Order of two Bloch levels at L in a hexagonal lattice with space group P3̄m1

A particle in the infinite continuum has H = −∇² + V, with

V = −0.4 C₁ − 0.2 C₂
C₁ = cos z
C₂ = cos(x + z) + cos(y − z) + cos(x − y − z)

The coordinates are the phases bᵢ·r of the cell's reciprocal basis, so ∇² = ∂x² + ∂x∂y + ∂y² + 0.5∂z², with energies in units of ħ²b₁²/2m. Reciprocal vectors G = (h, j, l) have integer entries, and |G|² = h² + hj + j² + 0.5l².

At Bloch vector k = (1/2, 0, 1/2), sector A is odd under (x, y, z) → (x, x − y, z) and (−x, −x + y, −z). Sector B is even under (−x, −x + y, −z), and odd under (x, x − y, z). Bound their lowest levels, E_A and E_B, and Δ = E_B − E_A.

Bounds are rounded outwards (lower ones down, upper ones up). Percentages, and bounds on Δ for this V, come from the printed numbers.

Term by term, V ≥ v = −(0.4×1 + 0.2×3) = −1.

Sector A has symmetrized waves of kinetic energy 0.875, 1.875, 1.875, …, of which eleven are needed.

function | kinetic energy t | mean square
f₁ = sin(x/2 − y) sin(z/2) | 0.875 | 1/4
f₂ = cos(3x/2 − y + z/2) − cos(x/2 + y + z/2) | 1.875 | 1
f₃ = cos(3x/2 − y − z/2) − cos(x/2 + y − z/2) | 1.875 | 1
f₄ = sin(x/2 − y) sin(3z/2) | 1.875 | 1/4
f₅ = cos(3x/2 − y + 3z/2) − cos(x/2 + y + 3z/2) | 2.875 | 1
f₆ = cos(3x/2 − 2y + z/2) − cos(x/2 − 2y − z/2) | 3.375 | 1
f₇ = cos(3x/2 − 2y − z/2) − cos(x/2 − 2y + z/2) | 3.375 | 1
f₈ = sin(x/2 − y) sin(5z/2) | 3.875 | 1/4
f₉ = cos(3x/2 − 2y − 3z/2) − cos(x/2 − 2y + 3z/2) | 4.375 | 1
f₁₀ = cos(3x/2 − y + 5z/2) − cos(x/2 + y + 5z/2) | 4.875 | 1
f₁₁ = cos(3x/2 − 2y − 5z/2) − cos(x/2 − 2y + 5z/2) | 6.375 | 1

C₁f₁ = −(1/2) f₁ + (1/2) f₄
C₂f₁ = (1/4) f₂ − (1/4) f₅ − (1/4) f₇ + (1/4) f₉
Vf₁ = 0.2 f₁ − 0.05 f₂ − 0.2 f₄ + 0.05 f₅ + 0.05 f₇ − 0.05 f₉
C₁f₄ = (1/2) f₁ + (1/2) f₈
C₂f₄ = (1/4) f₃ − (1/4) f₆ − (1/4) f₁₀ + (1/4) f₁₁
Vf₄ = −0.2 f₁ − 0.05 f₃ + 0.05 f₆ − 0.2 f₈ + 0.05 f₁₀ − 0.05 f₁₁

So f₁ has energy θ = 0.875 + 0.2 = 1.075, and squared couplings (after normalization) w₂ = 0.05²×4 = 0.01, w₄ = 0.2² = 0.04, w₅ = 0.05²×4 = 0.01, w₇ = 0.05²×4 = 0.01 and w₉ = 0.05²×4 = 0.01. Orthogonal to f₁ and f₄, H ≥ t + v ≥ 1.875 − 1 = 0.875. So E = 0.821 is a lower bound if the Schur complement of H − E on f₁ and f₄ is nonnegative. Each other function lowers that by at most the product of its couplings over t + v − E, which leaves 1/4 × [[a, b], [b, c]], with
a = 0.254 − 0.01/0.054 − 0.01/1.054 − 0.01/1.554 − 0.01/2.554 ≥ 0.0489
c = 1.054 − 0.01/0.054 − 0.01/1.554 − 0.04/2.054 − 0.01/3.054 − 0.01/4.554 ≥ 0.8374
b = −0.2
As a > 0 and ac ≥ b², E_A ≥ 0.821. From above, f₁ + u f₄ has energy (1.075 − 0.4 u + 1.875 u²)/(1 + u²), and u = 0.24 gives E_A ≤ 1.028.

Sector B starts at t = 0.875, 1.875, 1.875, …, of which eleven are needed.

function | t | mean square
g₁ = sin(x/2 − y) cos(z/2) | 0.875 | 1/4
g₂ = sin(3x/2 − y + z/2) − sin(x/2 + y + z/2) | 1.875 | 1
g₃ = sin(3x/2 − y − z/2) − sin(x/2 + y − z/2) | 1.875 | 1
g₄ = sin(x/2 − y) cos(3z/2) | 1.875 | 1/4
g₅ = sin(3x/2 − y + 3z/2) − sin(x/2 + y + 3z/2) | 2.875 | 1
g₆ = sin(3x/2 − 2y + z/2) + sin(x/2 − 2y − z/2) | 3.375 | 1
g₇ = sin(3x/2 − 2y − z/2) + sin(x/2 − 2y + z/2) | 3.375 | 1
g₈ = sin(x/2 − y) cos(5z/2) | 3.875 | 1/4
g₉ = sin(3x/2 − 2y − 3z/2) + sin(x/2 − 2y + 3z/2) | 4.375 | 1
g₁₀ = sin(3x/2 − y + 5z/2) − sin(x/2 + y + 5z/2) | 4.875 | 1
g₁₁ = sin(3x/2 − 2y − 5z/2) + sin(x/2 − 2y + 5z/2) | 6.375 | 1

C₁g₁ = (1/2) g₁ + (1/2) g₄
C₂g₁ = (1/4) g₂ + (1/4) g₅ + (1/4) g₇ + (1/4) g₉
Vg₁ = −0.2 g₁ − 0.05 g₂ − 0.2 g₄ − 0.05 g₅ − 0.05 g₇ − 0.05 g₉
C₁g₄ = (1/2) g₁ + (1/2) g₈
C₂g₄ = (1/4) g₃ + (1/4) g₆ + (1/4) g₁₀ + (1/4) g₁₁
Vg₄ = −0.2 g₁ − 0.05 g₃ − 0.05 g₆ − 0.2 g₈ − 0.05 g₁₀ − 0.05 g₁₁

Here θ = 0.875 − 0.2 = 0.675, and w₂ = 0.05²×4 = 0.01, w₄ = 0.2² = 0.04, w₅ = 0.05²×4 = 0.01, w₇ = 0.05²×4 = 0.01 and w₉ = 0.05²×4 = 0.01. Keeping g₁ and g₄, with E = 0.59 below 1.875 − 1:
a = 0.085 − 0.01/0.285 − 0.01/1.285 − 0.01/1.785 − 0.01/2.785 ≥ 0.0329
c = 1.285 − 0.01/0.285 − 0.01/1.785 − 0.04/2.285 − 0.01/3.285 − 0.01/4.785 ≥ 1.2216
b = −0.2
As a > 0 and ac ≥ b², E_B ≥ 0.59. From above, g₁ + u g₄ has energy (0.675 − 0.4 u + 1.875 u²)/(1 + u²), and u = 0.16 gives E_B ≤ 0.643.

So far −0.438 ≤ Δ ≤ −0.178, which already puts B lower. Now let P project on a sector's n functions of least kinetic energy, listed above or not. Ritz's upper bound ignores the rest. Schur's lower bound keeps the couplings to them, but lowers V to −1 among them. Aronszajn's lowers W = V + 1 ≥ 0 to WP(PWP)⁻¹PW, and also bounds the second level, which Temple's inequality needs.

sector | n | Ritz (upper) | Schur | Aronszajn | Temple | (upper − best lower)/splitting | time
A | 1 | 1.08 | 0.72 | 0.75 | no bound | 86% | 4 ms
A | 4 | 1.015 | 0.995 | 0.996 | 0.962 | 5.0% | 4 ms
A | 9 | 1.0065 | 1.0024 | 1.0025 | 0.9905 | 1.0% | 4 ms
A | 23 | 1.003567 | 1.003545 | 1.003545 | 1.003378 | 0.0057% | 6 ms
A | 54 | 1.00354889 | 1.00354881 | 1.00354881 | 1.00354773 | 2.1×10⁻⁵% | 10 ms
B | 1 | 0.68 | 0.51 | 0.53 | 0.27 | 39% | 4 ms
B | 4 | 0.634 | 0.613 | 0.614 | 0.596 | 5.2% | 4 ms
B | 9 | 0.6238 | 0.6192 | 0.6194 | 0.6110 | 1.1% | 4 ms
B | 23 | 0.620396 | 0.620375 | 0.620375 | 0.620274 | 0.0055% | 5 ms
B | 54 | 0.62037769 | 0.62037763 | 0.62037763 | 0.62037715 | 1.6×10⁻⁵% | 10 ms

Hence −0.38317126 ≤ Δ ≤ −0.38317112, and B is lower. Among all the levels at this k (uncertified), E_A is band 8 and E_B is band 5.

First-order perturbation theory gives Δ = −0.4. Second order gives 1.075 − 0.05/1 − 0.01/2 − 0.01/2.5 − 0.01/3.5 ≈ 1.0131 for A, which is provably too high, by about 2.5% of |Δ|. For B it gives 0.675 − 0.05/1 − 0.01/2 − 0.01/2.5 − 0.01/3.5 ≈ 0.6131, which is provably too low, by about 1.9% of |Δ|.

With λV in place of V, second order predicts Δ ≈ −0.4 λ.

λ | predicted | certified Δ
−1 | 0.400 | [0.383, 0.384]
0.25 | −0.100 | [−0.0998, −0.0997]
0.5 | −0.200 | [−0.198, −0.197]
1 | −0.400 | [−0.384, −0.383]
2 | −0.800 | [−0.676, −0.675]
4 | −1.60 | [−0.991, −0.990]